Weighted clusters for the spin-1/2 J–Q model on a partly diamond-decorated Shastry–Sutherland lattice, J = (1, 1, 1), Q = 5

Spins 1/2 sit on the infinite Shastry–Sutherland lattice with each bond of one kind replaced by a bonded pair of sites, each joined to both its ends. Its 2D cell has eight sites (A1 to A4, B1 to B4), and A2(0,1) is A2 shifted by (0,1) cells. Each cell's 18 bonds form three symmetry classes:
class 1, J₁ = 1: A1–A2, A1–A2(0,1), A1–A3, A1–A3(−1,0), A2–A4, A2–A4(−1,0), A3–A4, A3–A4(0,1) (original bonds, making a connected net)
class 2, J₂ = 1: A1–B3, A1–B4, A2–B1, A2–B2, A3–B1, A3–B2, A4–B3(1,−1), A4–B4(1,−1) (making squares)
class 3, J₃ = 1: B1–B2, B3–B4 (making dimers)
H = Σ J Sᵢ·Sⱼ − Q Σ R counts each bond once, with Q = 5 and ħ = 1. Each cell has a term R on the rings A1–A2–A4–A3 and A1–A2(0,1)–A4(−1,1)–A3(−1,0). On a ring 1–2–3–4, R = Π₁₂Π₃₄ + Π₁₄Π₂₃, with the singlet projector Πᵢⱼ = 1/4 − Sᵢ·Sⱼ. Bound the ground-state energy per site, e.

Bounds are rounded outwards (lower ones down, upper ones up), and a tiny safety margin can shift even round values. Unless stated otherwise, gaps and percentages come from the printed numbers.

Let c₁, c₂, c₃ be the means of ⟨S·S⟩ over each class and r that of ⟨R⟩ over the rings. Then e = c₁ + c₂ + 0.25 c₃ − 1.25 r. One bond has S·S = −3/4, 1/4 at total spin 0, 1, with levels −0.75, 0.25. R lies between 0 and 3/2. Term by term, e ≥ −(9/4) × 0.75 − (1/4) × 7.5 = −3.5625.

Any state bounds e from above. These repeat a unit along the given cell vectors, perhaps with commuting or disjoint gates on top, so that interval arithmetic can evaluate them on the infinite lattice.
optimized unit | repeated by | e ≤
eight unentangled spins | (1,0) (0,1) | −1.0625 + 10⁻⁶
one 16-site cluster | (1,0) (0,2) | −1.4679
one 16-site cluster joined by two 4-site gates | (1,0) (0,2) | −1.4962

For Anderson's cluster bound, spread one cell's total couplings, 8 for c₁, 8 for c₂, 2 for c₃ and −10 for r, over the matching terms in a cluster, to make an operator W. Averaged over its symmetry copies, ⟨W⟩ = 8e in the ground state, so e ≥ λ/8 for its lowest eigenvalue λ. The weights can be tuned, and other terms added with weights that cancel over equivalent places, since neither changes that average. These are five of 38 clusters tried with tuned weights, each the best trade-off of bound and simplicity in its size range, except III, picked as a weaker contrast:
I, A1 with its six neighbours and one further site: A1, A2, A3, A4, B3, B4, A2(0,1), A3(−1,0)
II, a class-2 bond with its six neighbours and two further sites: A1, B3, B4, A4(−1,1), A2, A3, B1, A2(0,1), A3(−1,0), A4
III, a class-1 square with six of its 14 neighbours and two further sites: A1, A2, A4, A3, B1, B2, B3, B4, B3(1,−1), B4(1,−1), A1(1,−1), A4(−1,1)
IV, a triangle with its five neighbours and five further sites: A3, B1, B2, A2, A1(1,0), A4(0,1), A2(1,1), A1, A4, B3(1,0), B4(1,0), A1(0,−1), A4(−1,0)
V, a class-1 square with six of its 14 neighbours and six further sites: A1, A2, A4, A3, B1, B2, A1(1,0), A1(0,−1), A4(−1,0), A4(0,1), A2(1,1), A3(−1,−1), B3(1,0), B3(0,−1), B4(1,0), B4(0,−1)

The table has certified lower bounds on e, with the number of free weights in brackets. The gap is from a row's best bound to the best trial state's energy, relative to 1.3400, that state's depth below the infinite-temperature energy −0.15625.
cluster | sites | bonds by class | equal weights | tuned weights | added pair terms | added four-site terms | gap | seconds
I | 8 | 6+2+1 | −2.4028 | −1.7710 (2) | −1.7630 (3) | none free | 20% | 0.3
II | 10 | 8+6+1 | −2.1322 | −1.7084 (8) | −1.6696 (15) | −1.6696 (97) | 13% | 0.5
III | 12 | 4+12+3 | −2.5660 | −2.5626 (3) | −2.2663 (4) | −2.2663 (6) | 57% | 0.7
IV | 13 | 10+8+2 | −1.9471 | −1.7072 (8) | −1.6629 (17) | not run | 12% | 1
V | 16 | 12+12+3 | −1.9344 | −1.7014 (5) | −1.6601 (9) | not run | 12% | 11
On V, tuned weights close 53% of the gap from −1.9344 and added pair terms 9.4%. The 10 sites of II beat the 12 of III by 0.5967.

Number the sites of II from 1 to 10. Each row's terms share its weight evenly.
for | terms | equal weight | mean in a ground state of that W | tuned weight
c₁ | 1–5, 1–6 | 2 | −0.298 | 10.1
c₁ | 1–8, 1–9 | 2 | −0.378 | 10.1
c₁ | 4–8, 4–9 | 2 | −0.500 | −6.1
c₁ | 5–10, 6–10 | 2 | −0.499 | −6.1
c₂ | 1–2 | 4/3 | 0.000 | 4.3
c₂ | 1–3 | 4/3 | 0.000 | 4.3
c₂ | 2–4 | 4/3 | 0.000 | −0.3
c₂ | 3–4 | 4/3 | 0.000 | −0.3
c₂ | 5–7, 6–7 | 8/3 | −0.384 | 0
c₃ | 2–3 | 2 | −0.750 | 2
r | 1–8–4–9 | −5 | 1.218 | −5
r | 1–5–10–6 | −5 | 1.019 | −5
Equal weights let c₂ be −0.384 on 5–7 but 0.000 on the equivalent 3–4. Tuning gives these two terms the weights 0 and −0.30, and both means become 0.000 in a mixture of the tuned W's lowest states. For total Sᶻ = 0, 1, 2, 3, 4, W's lowest levels are −13.6685, −13.6685, −13.6639, −13.1560, −12.1827, and no other sector goes below the least of them. With these rounded weights, interval Cholesky factorization proves W ≥ −13.6685, so e ≥ −1.7086. The table's −1.7084 comes from a separate certificate, with the weights tuned to seven decimals.

That optimum still tells apart operators that the lattice makes equivalent. Added terms equalize the sets (a) and (b) in turn, each the best of up to four tried, using two of the seven further free weights.
set | added terms | mean just before its turn | weight
(a) | S·S on 1–4 | 0.169 | −2.3
(a) | S·S on 5–6 | 0.250 | 2.3
(b) | S·S on 1–10 | 0.168 | −2.3
(b) | S·S on 8–9 | 0.250 | 2.3
The twelve earlier weights are now 10.9, 10.9, −6.9, −6.9, 4.3, 4.3, −0.3, −0.3, 0, 2, −5, −5. With this rounding, W ≥ −13.3591, so e ≥ −1.6699, a gain of 0.0387. With unrounded weights, the two steps bring 50% and 50% of the gain. The table's −1.6696 comes from a separate certificate, with all 15 free weights tuned to seven decimals.

The best lower bound is the table's entry for V with added pair terms, whose certificate isn't printed. So −1.6601 ≤ e ≤ −1.4962, which is 0.4337 to 0.5976 below the unentangled state's −1.0625. Diagonalizing 16 sites with periods (1,1) (1,−1) gives an uncertified −1.7629, which the lower bound rules out for the infinite lattice.
uncertified mean | optimum of cluster V | best trial state | difference × coefficient in e
c₁ | −0.3385 | −0.3189 | 0.0196
c₂ | 0.0000 | 0.0000 | 0.0000
c₃ | −0.7500 | −0.7500 | 0.0000
r | 0.9072 | 0.7919 | 0.1441
The last column adds up to 0.1637, which differs from cluster V's gap of 0.1639 owing to rounding.

Retuning cluster IV, without added terms, at other values of Q gives these bounds, beside its uncertified means:
Q | e ≥ | c₁ | c₂ | c₃ | r
2 | −1.0088 | −0.36 | 0.00 | −0.75 | 0.92
3 | −1.2405 | −0.36 | 0.00 | −0.75 | 0.93
4 | −1.4735 | −0.35 | 0.00 | −0.75 | 0.93
6 | −1.9413 | −0.35 | 0.00 | −0.75 | 0.94
7 | −2.1756 | −0.35 | 0.00 | −0.75 | 0.94
9 | −2.6449 | −0.34 | 0.00 | −0.75 | 0.94
Used as a trial state at another Q, the original ground state has energy e + (−0.25 r)(Q − 5), which can't be below that row's bound. Since e ≤ −1.4962, Q = 9 gives r ≤ (−2.6449 + 1.4962)/(−1) ≤ 1.149 and Q = 2 gives r ≥ (−1.0088 + 1.4962)/0.75 ≥ 0.649.